Umbrella motion of difluoroamine

Let x measure the pyramidal distortion at N in difluoroamine (SMILES FNF), as mass-weighted distance from planarity along a relaxed path, in units of 1.2 √u Å. In cm⁻¹, on the whole line,

H = −11.7 d²/dx² + V, V = −26750x² + 12740x⁴.

V was fitted to CCSD(T)/def2-TZVPP energies for |x| ≤ 1.2 (rms error 700 cm⁻¹); the rounded numbers define H. Bound the lowest even and odd levels, E₀ and E₁, and their difference δ. All claims are about this model, not about experiment.

Bounds, including derived ones and any figure marked "at most", are rounded outwards (lower ones down, upper ones up). Ratios and the percentage come from the printed numbers.

V has minima of −14041.7 at x = ±1.025, with harmonic quantum 1582. A tangent to V as a function of x² is an oscillator that lies under it:

V ≈ −14044.5 + 2.726x² + 12740(x² − 1.04995)².

Dropping the last term gives E₀ ≥ −14039, from −14044.5 + √(11.7·2.726). That falls short of the best upper bound below by 99.7% of the zero-point energy, 785.6. The tangent at x² = 1.0508 gives E₁ ≥ −14017, from −14067.3 + 3√(11.7·24.384).

Bazley and Fox keep part of what was dropped: R² ≥ RPR for any projector P. For that take

V = −32614.4 + 14018x² + 12740(x² − 1.6)².

Its oscillator has states |n⟩ at −32614.4 + 404.982(2n + 1), and R = x² − 1.6 has ⟨n|R|n⟩ = 0.01445(2n + 1) − 1.6 and ⟨n + 2|R|n⟩ = 0.01445√((n + 1)(n + 2)). The rest of V is 12740R². With P on the first N states of a given parity, only finitely many levels move. For N = 1, R|0⟩ = −1.586|0⟩ + 0.02043|2⟩, so the even block is

[−181, −413; −413, −30584],

with lowest eigenvalue at least −30590; the first unmoved even level is −28970. The smaller of the two bounds E₀, and is still below the tangent bound. Upper ends in the table are Ritz values in the same N + 1 states.

The width, and δ, are taken from the bounds on E₀ and E₁ before rounding.

N | E₀ | width of E₀ | δ | time
1 | [−30590, −1367] | 29000 | ≤ 29000 | 10 ms
9 | [−17737, −12273] | 5500 | ≤ 5200 | 20 ms
18 | [−13256.155, −13256.142] | 0.012 | ≤ 0.011 | 30 ms
27 | [−13256.14410, −13256.14409] | 4.3×10⁻⁹ | ≤ 3.8×10⁻⁹ | 40 ms
36 | [−13256.14410, −13256.14409] | 4.3×10⁻¹⁵ | ≤ 3.9×10⁻¹⁵ | 70 ms
45 | [−13256.14410, −13256.14409] | 3.1×10⁻²¹ | [8.22009×10⁻¹⁷, 8.22047×10⁻¹⁷] | 80 ms

The two brackets separate at N = 45. At N = 18 the lower bound on E₀ is off by at most 0.011 and the upper one by at most 0.0021. The last row also gives E₂ in [−11708.504, −11708.503] and E₃ in [−11708.504, −11708.503]. Since E₀ < V(0) = 0, the ground state of difluoroamine dips at planarity; the higher eigenvalues of the last row's matrices show that exactly 22 levels lie below the barrier. The splitting is 2.4643×10⁻⁶ to 2.4645×10⁻⁶ Hz. The semiclassical estimate 1582·exp(−43.299)/√(eπ) = 8.49×10⁻¹⁷, with the barrier integral at the harmonic level, is 1.03 times δ.

With the same V and other masses, and R chosen afresh for each:

change | kinetic coefficient | N | E₀ | δ | lower end/8.22009×10⁻¹⁷
D for H throughout | 8.02 | 63 | [−13390.5, −13390.4] | [4.0153×10⁻²¹, 4.0154×10⁻²¹] | 4.88×10⁻⁵
T for H throughout | 6.63 | 60 | [−13449.3, −13449.2] | [1.2736×10⁻²³, 1.2738×10⁻²³] | 1.55×10⁻⁷

Gaps and ratios use the printed bounds unless stated. Intermediate decimals and uncertified values are each rounded from full precision. The final bounds are the row N = 45, and the worked block is the row N = 1.